Anticommutation bounds for Ising bonds with mixed axes on a polyhedron of 5 triangles and 3 pentagons

With Pauli matrices X, Y, Z on 9 sites, H is the sum of
XᵢXⱼ on i–j = 4–5, 4–9, 5–6, 6–7, 7–8, 8–9
ZᵢZⱼ on i–j = 1–6, 2–8, 3–4
3YᵢYⱼ on i–j = 1–2, 1–3, 2–3, 5–7, 5–9, 7–9
Bound its lowest eigenvalue E₀.

Bounds, including those on the stars' eigenvalues, are rounded outwards (lower ones down, upper ones up). Percentages come from the printed bounds.

The 15 terms alone give E₀ ≥ −9×1 − 6×3 = −27. If strings P anticommute in pairs, (Σ cP)² = Σ c². Split H into such groups, and add up their minima:
  X₄X₅ + 3Y₅Y₇ ≥ −√10
  X₄X₉ ≥ −1
  X₅X₆ + 3Y₅Y₉ ≥ −√10
  X₆X₇ ≥ −1
  X₇X₈ + 3Y₇Y₉ ≥ −√10
  X₈X₉ ≥ −1
  Z₁Z₆ + 3Y₁Y₃ ≥ −√10
  Z₂Z₈ + 3Y₁Y₂ ≥ −√10
  Z₃Z₄ + 3Y₂Y₃ ≥ −√10
So E₀ ≥ −6×√10 − 3×1 ≥ −21.974.

Halving some terms between two groups does better:
  X₄X₅ + 1.5Y₅Y₉ ≥ −√3.25
  X₄X₉ + 1.5Y₅Y₉ ≥ −√3.25
  X₅X₆ + 1.5Y₅Y₇ ≥ −√3.25
  X₆X₇ + 1.5Y₇Y₉ ≥ −√3.25
  X₇X₈ + 1.5Y₅Y₇ ≥ −√3.25
  X₈X₉ + 1.5Y₇Y₉ ≥ −√3.25
  Z₁Z₆ + 3Y₁Y₂ ≥ −√10
  Z₂Z₈ + 3Y₂Y₃ ≥ −√10
  Z₃Z₄ + 3Y₁Y₃ ≥ −√10
So E₀ ≥ −6×√3.25 − 3×√10 ≥ −20.304.

Or split H into stars, each with half of each of one site's bonds. Their lowest eigenvalues are at least −3.042 for {1,2,3}, −1.119 for {4,6,8} and −3.163 for {5,7,9}, so E₀ ≥ −21.972.

From above, take a stabilizer state with X₄X₅ = X₄X₉ = X₅X₆ = X₆X₇ = X₇X₈ = Y₁Y₂ = Y₁Y₃ = −1. Then X₈X₉ = X₄X₅·X₄X₉·X₅X₆·X₆X₇·X₇X₈ = −1 and Y₂Y₃ = Y₁Y₂·Y₁Y₃ = +1 (frustrated). The other 6 terms average 0, as each anticommutes with one of these (Z₁Z₆ with X₅X₆, Z₂Z₈ with X₇X₈, Z₃Z₄ with X₄X₅, Y₅Y₇ with X₄X₅, Y₅Y₉ with X₄X₅, Y₇Y₉ with X₄X₉). So E₀ ≤ −2×3 − 6×1 + 3 = −9.

Diagonalization certifies −11.35742 ≤ E₀ ≤ −11.35741. Relative to that upper bound, the groups are 79% off, the stars 93% and the stabilizer state 21%. A moment bound minimizes ⟨H⟩ requiring only ⟨O†O⟩ ≥ 0, for O in the span of 1 and:
  the 27 single Paulis (8 moments after symmetry): E₀ ≥ −18.001, 58% off
  the 15 terms, knowing only which anticommute (Lovász): E₀ ≥ −20.304, 79% off
  the terms, with their true products (20 moments): E₀ ≥ −12.229, 7.7% off
  + all strings on a site or bond (48 moments): E₀ ≥ −12.008, 5.7% off
  + products of touching terms (68 moments): E₀ ≥ −11.444, 0.76% off
  + products of any two terms (156 moments, 0.3 s): E₀ ≥ −11.3608, 0.030% off

Uncertified means of each type of term:
term | Lovász | last relaxation | a ground state
XX | −0.555 | −0.772 | −0.774
ZZ | −0.316 | −0.400 | −0.397
YY | −0.890 | −0.307 | −0.307